Rabi model: lowest level of a sector

A doublet (σz = ±1, σ₊ = σ₋† = |↑⟩⟨↓|) couples to an untruncated oscillator a. In units of a's quantum,
H = a†a + 0.5σz + 0.2(a + a†)(σ₊ + σ₋).
Enclose the lowest energy E among the states that H connects to |0,↓⟩ (no quanta).

Bounds and percentage ranges are rounded outwards (lower ends down, upper ends up). Gaps, misses and percentage errors come from the printed numbers.

aσ₊ annihilates |0,↓⟩, and a†σ₊ and a†σ₋ alternately generate |0,↓⟩, |1,↑⟩, |2,↓⟩, |3,↑⟩, |4,↓⟩, …. In this chain d(n) = ⟨n|H|n⟩ and β(n) = ⟨n−1|H|n⟩², counting sites from 0.
|2j,↓⟩: d(2j) = 2j − 0.5, β(2j) = 0.04(2j).
|2j+1,↑⟩: d(2j+1) = (2j+1) + 0.5 = 2j + 1.5, β(2j+1) = 0.04(2j+1).
Thus d = −0.5, 1.5, 1.5, 3.5, 3.5, 5.5, 5.5, 7.5, … and β = 0, 0.04, 0.08, 0.12, 0.16, 0.2, 0.24, 0.28, ….

For any weight q > 0, a link can lower the energy by at most qψ(n)² + (β/q)ψ(n−1)², by a completed square. So H ≥ diag R, with R(n) = d(n) − q(n) − β(n+1)/q(n+1) and q(0) = 0. The weights q(2j) = 2j and q(2j+1) = 2j+1 give
R(2j) = 2j − 0.5 − 2j − 0.04 = −0.54,
R(2j+1) = 2j + 1.5 − (2j+1) − 0.04 = 0.46.
So R = −0.54, 0.46, −0.54, 0.46, −0.54, … and E ≥ R(0) = −0.54.

Now keep sites 0 to 3 exact. For the tail, q(2j) = 0.8(2j) and q(2j+1) = 0.8(2j+1) give
R(2j) = 2j − 0.5 − 0.8(2j) − 0.05 = 0.4j − 0.55,
R(2j+1) = 2j + 1.5 − 0.8(2j+1) − 0.05 = 0.4j + 0.65.
Beyond site 3, R(n) ≥ R(4) = 0.25 ≥ x = −0.5204, so there the pivots of H − x, eliminated inwards by p(n) = d(n) − x − β(n+1)/p(n+1), are at least q(n). From q(4) = 3.2, rounding down:
p(3): 4.0204 − 0.16/3.2 → 3.9704
p(2): 2.0204 − 0.12/3.9704 → 1.9901
p(1): 2.0204 − 0.08/1.9901 → 1.9802
p(0): 0.0204 − 0.04/1.9802 → 0.0002
All are positive, so E ≥ −0.5204. The state ψ = (50, −5, 1) has Σψ² = 2526 and Σdψ² = −1250 + 37.5 + 1.5 = −1211, and the links subtract 2(250√0.04 + 5√0.08) ≥ 102.82, so ⟨H⟩ ≤ (−1211 − 102.82)/2526 ≤ −0.5201.

The coupling lowers the level by S = d(0) − E ≈ 0.0202. Each row is a separate certificate, whose pivots keep more digits than the worked ones.
last site kept | lower (pivots) | upper (chain cut there) | gap/S | time
1 | −0.52031 | −0.51980 | 0.025 | 4 ms
2 | −0.520207 | −0.520195 | 5.9e-4 | 3 ms
3 | −0.520202015 | −0.520201938 | 3.8e-6 | 3 ms

The bound −0.54 misses by 98% of S, of which 51% is ⟨R⟩ − R(0) and 49% the dropped squares. Uncertified, ⟨a†a⟩ ≈ 0.0105 and ⟨σz⟩ ≈ −0.980.

Second-order perturbation theory about site 0 gives −0.5 − 0.04/2 ≈ −0.52000, which is too high by 1.0% of S. Fourth order adds (0.04/2²)(0.04/2 − 0.08/2) ≈ −0.00020, and the sum, −0.52020, is too high by 0.0095% to 0.010% of S. Without the odd links (rotating-wave approximation) the lowest level is the unpaired |0,↓⟩, at −0.5, which is too high by 100% of S.

With the couplings scaled by λ, new round weights, and the miss and S taken from each row's upper bound:
λ | bound from the least R | E | its miss/S
0.25 | −0.50250 | [−0.50126, −0.50125] | 100%
0.5 | −0.51000 | [−0.50502, −0.50501] | 100%
1.5 | −0.5900 | [−0.5461, −0.5460] | 96%
2 | −0.6600 | [−0.5834, −0.5833] | 92%
3 | −0.860 | [−0.698, −0.697] | 83%